Is there a gap in a qutrit chain with the moves 01 ↔ 10 and 02 ↔ 20?

Each site of an infinite chain has the states |0⟩, |1⟩, |2⟩, and H = Σhᵢ, where hᵢ acts on 2 consecutive sites as P₁ + 2P₂ + P₃, with orthogonal projectors on
P₁: 2|01⟩ − |10⟩
P₂: 2|02⟩ − |20⟩
P₃: the span of |00⟩, |11⟩, |21⟩
Bound Δ, the infimum of the positive spectrum over all finite defects and domain walls between zero-energy states.

All bounds are rounded outwards (lower ones down, upper ones up). The percentage width comes from the printed bounds, as does the percentage after “at least”, which is rounded down.

The moves conserve the counts N(1) and N(2). Up to period 3, the repeating pattern on which no term acts is 2.

Upper bounds. H maps a finite defect in such patterns only to other shapes and positions of it, and any positive level among these is at least Δ (z is the Bloch phase per step, tried at ±1). A search of hundreds of defects for low levels gave this example:
- …222 0 222… only hops, in steps of 1. On it 5H = 10 − 4z − 4z⁻¹. At z = 1 this is 2/5.

On 3 sites, h₁+h₂ splits the strings on which it acts into connected classes:
000 (and 2 more with this spectrum): 2
001 010 100 (and 1 more with this spectrum): [[9,−2,0], [−2,5,−2], [0,−2,6]]/5, eigenvalues 3/5, 7/5, 2
002 020 200: [[13,−4,0], [−4,10,−4], [0,−4,7]]/5, characteristic polynomial (x − 2)(25x² − 100x + 59), eigenvalues (10 − √41)/5, 2, (10 + √41)/5
012 102 120: [[4,−2,0], [−2,9,−4], [0,−4,2]]/5, characteristic polynomial x(25x² − 75x + 42), eigenvalues 0, (15 − √57)/10, (15 + √57)/10
021 201 210: [[13,−4,0], [−4,6,−2], [0,−2,6]]/5, characteristic polynomial 25x³ − 125x² + 172x − 64, eigenvalues 0.608, 1.41, 2.98
022 202 220: [[8,−4,0], [−4,10,−4], [0,−4,2]]/5, eigenvalues 0, 6/5, 14/5
112 (and 3 more with this spectrum): 1

A short certificate, checked exactly, is M = {h₁,h₂} + ΣᵢΣ_P aᵢ(P) g(P) Pᵢ ≥ 0, where h = Σg(P) P:
projector | g | a₁, a₂ | g − Σa
P₁, P₃ | 1 | 2/5, 2/5 | 1/5
P₂ | 2 | 1, 4/5 | 1/5
The anticommutators have total weight 1 at distance 1, as in H², and farther terms commute and have products ≥ 0. So the translates of M add up to at most H² − (1/5)H, and Δ ≥ 1/5. On each class of connected states on which a term acts, M is
000 (and 2 more with this spectrum): 14/5
001 010 100 (and 1 more with this spectrum): [[58,−22,4], [−22,18,−16], [4,−16,22]]/25, eigenvalues 0, 28/25, 14/5
002 020 200: [[122,−68,16], [−68,80,−48], [16,−48,40]]/25, characteristic polynomial 3125x³ − 30250x² + 53280x − 1664, eigenvalues 0.0318, 2.27, 7.38
012 102 120: [[8,−20,8], [−20,50,−20], [8,−20,8]]/25, eigenvalues 0 (×2), 66/25
021 201 210: [[130,−56,8], [−56,34,−18], [8,−18,22]]/25, characteristic polynomial 3125x³ − 23250x² + 22520x − 16, eigenvalues 0.000711, 1.14, 6.30
022 202 220: [[40,−52,16], [−52,74,−24], [16,−24,8]]/25, characteristic polynomial x(625x² − 3050x + 336), eigenvalues 0, (61 − √3385)/25, (61 + √3385)/25
112 (and 3 more with this spectrum): 2/5

Lower bounds. Let εₘ be the least nonzero level of m consecutive terms with open ends. Terms more than 1 apart commute, so their products are ≥ 0, and ‖h‖ ≤ 2. Squaring the block and adding its translates, as Knabe did, then gives Δ ≥ (mεₘ − 2)/(m − 1). Gosset and Mozgunov's weights j(m + 1 − j) on the terms give (ε₇ − 1/6) at m = 7. More flexibly, a semidefinite program makes Σᵢⱼhᵢhⱼ/(m − |i − j|) − γΣhᵢ/m + Y⊗1 − 1⊗Y ≥ 0 on the block, where Y acts on the excited states of m − 1 terms, within each class of strings that they connect. Over all translates Y cancels and only distant products are missing, so H² ≥ γH and Δ ≥ γ.
m | largest matrix | εₘ ≥ | in the class of | Knabe | Gosset–Mozgunov | unknowns in Y | γ | seconds
2 | 3 | 3/5 | 001 | none | none | 5 | 0.330 | 0.04
3 | 6 | 0.5293 | 0012 | none | none | 37 | 0.399999 | 0.09
4 | 10 | 0.4978 | 00122 | none | 0.116 | – | not run | 0.04
5 | 20 | 0.4780 | 001222 | 0.0975 | 0.210 | – | not run | 0.09
6 | 35 | 0.4639 | 0012222 | 0.156 | 0.258 | – | not run | 0.2
7 | 70 | 0.4534 | 00122222 | 0.195 | 0.286 | – | not run | 0.6

What mattered at m = 3. Each version of that inequality is limited by a worst block state (uncertified), whose products at distance 0, 1, … add up to about the best γ, in units of its energy.
version | % of its energy in the leading parts of h | products by distance | γ
Y = 0 | P₃: 44, P₁: 31, P₂: 25 | 1.251, −1.068, 0.0004 | 0.182
no products beyond distance 1 | P₁: 55, P₃: 45 | 1.000, −0.654 | 0.345
full | P₂: 100 | 2.000, −1.600, ≈0 | 0.399999

So 0.399999 ≤ Δ ≤ 2/5, a width of under 0.001% of the upper bound. The level ε₇ exceeds Δ by at least 13%.